The Neumann gap of a polyomino of 23 squares

· · · A B ·
· · C D · ·
· E F G H I
J K L M N O
P Q R S T ·
U · V W · ·

With ∂ψ/∂n = 0 on the boundary of these 23 unit squares, the continuum −∇² has λ₁ = 0. Bound λ₂. How good are the upper bounds from its area and moments?

Bounds are rounded outwards (lower ones down, upper ones up). Widths and ratios come from the printed bounds.

Let m be the mean of ψ on a square. Over adjacent pairs, Σ(m − m′)² ≤ ∫|∇ψ|², and the variance within the squares is at most ∫|∇ψ|²/π². Adding the variances between and within them gives 1/λ₂ ≤ 1/a + 1/π², where a is the gap of the squares' graph Laplacian.

Dropping CF, EK, FL, HN, IO, PQ, QR, RS, ST and VW leaves a tree. Join every pair of squares by its path. By Cauchy–Schwarz, 23/a is at most the largest total length of the paths through one link.

link | smaller side | sizes | each side's summed distances to it | total length
GM | ABCDEFGHI | 9, 14 | 14, 31 | 9×14 + 14×14 + 9×31 = 601
LM | JKLPQRUV | 8, 15 | 15, 31 | 8×15 + 15×15 + 8×31 = 593
KL | JKPQU | 5, 18 | 7, 49 | 5×18 + 18×7 + 5×49 = 461
DG | ABCD | 4, 19 | 4, 51 | 4×19 + 19×4 + 4×51 = 356
JK | JPU | 3, 20 | 3, 68 | 3×20 + 20×3 + 3×68 = 324
MN | NOT | 3, 20 | 2, 49 | 3×20 + 20×2 + 3×49 = 247
JP | PU | 2, 21 | 1, 88 | 2×21 + 21×1 + 2×88 = 239
AD | AB | 2, 21 | 1, 71 | 2×21 + 21×1 + 2×71 = 205
LR | RV | 2, 21 | 1, 58 | 2×21 + 21×1 + 2×58 = 179
FG | EF | 2, 21 | 1, 56 | 2×21 + 21×1 + 2×56 = 175
GH | HI | 2, 21 | 1, 56 | 2×21 + 21×1 + 2×56 = 175
MS | SW | 2, 21 | 1, 51 | 2×21 + 21×1 + 2×51 = 165
PU | U | 1, 22 | 0, 109 | 22 + 109 = 131
AB | B | 1, 22 | 0, 92 | 22 + 92 = 114
RV | V | 1, 22 | 0, 79 | 22 + 79 = 101
EF | E | 1, 22 | 0, 77 | 22 + 77 = 99
HI | I | 1, 22 | 0, 77 | 22 + 77 = 99
CD | C | 1, 22 | 0, 73 | 22 + 73 = 95
KQ | Q | 1, 22 | 0, 73 | 22 + 73 = 95
SW | W | 1, 22 | 0, 72 | 22 + 72 = 94
NO | O | 1, 22 | 0, 70 | 22 + 70 = 92
NT | T | 1, 22 | 0, 70 | 22 + 70 = 92

So a ≥ 23/601 and λ₂ ≥ 0.0381. The full Laplacian has the diagonal (2, 1, 2, 3, 2, 4, 4, 3, 2, 2, 4, 4, 4, 4, 2, 3, 3, 4, 4, 2, 1, 2, 2). With 0.2 taken off it, the pivots are 1.80, 0.244, 1.80, 0.426, 1.80, 1.96, −1.25, 3.60, 1.52, 1.80, 2.78, 3.85, 4.33, 3.30, 0.701, 2.12, 1.70, 2.79, 3.22, 0.976, 0.069, 1.05, 0.059. Only G's is negative, so a > 0.2 and λ₂ ≥ 0.196. From above, try a bilinear ψ with these corner values:

  ·   ·   ·  19  20  22   ·
  ·   ·   8  13  18  22   ·
  ·  −3   3   7   8   6   6
−12  −7  −3   1   4   5   5
−13 −11  −7  −3   0   3   5
−16 −14  −8  −5  −3   0   ·
−17 −18  −7  −6  −5   ·   ·

Summed from A to W, ∫|∇ψ|² = (166 + 64 + 304 + 454 + 304 + 312 + 178 + 48 + 6 + 120 + 192 + 192 + 150 + 82 + 16 + 78 + 178 + 88 + 76 + 108 + 48 + 28 + 28)/6 = 1610/3, ∫ψ² = (11104 + 15160 + 2314 + 4984 + 376 + 300 + 988 + 1212 + 1092 + 4218 + 1860 + 420 + 84 + 364 + 736 + 6600 + 3688 + 1234 + 310 + 54 + 9528 + 1534 + 826)/36 = 34493/18 and ∫ψ = 3/4. Without its mean, ψ gives λ₂ ≤ 0.281. On triangles of diameter h, Crouzeix–Raviart elements with Liu's correction, and conforming linear ones, give these lower and upper bounds:

h | edges | lower | upper | width/upper | time
1 | 152 | 0.222 | 0.280 | 21% | 10 ms
1/2 | 580 | 0.236 | 0.259 | 8.9% | 20 ms
1/4 | 2264 | 0.2428 | 0.2513 | 3.4% | 50 ms
1/8 | 8944 | 0.2452 | 0.2486 | 1.4% | 0.4 s (also bounding λ₃ to λ₆)

From the picture's lower left corner, the centroid is (137/46, 123/46), the variances of x and y are 14257/6348 and 13585/6348, and their covariance is 370/529. So x + y, less its mean, gives λ₂ ≤ 0.346, which is 1.4 times the table's 0.2486. The disc of equal area (Szegő–Weinberger) gives 1.8412²π/23 ≤ 0.464, or 1.9 times.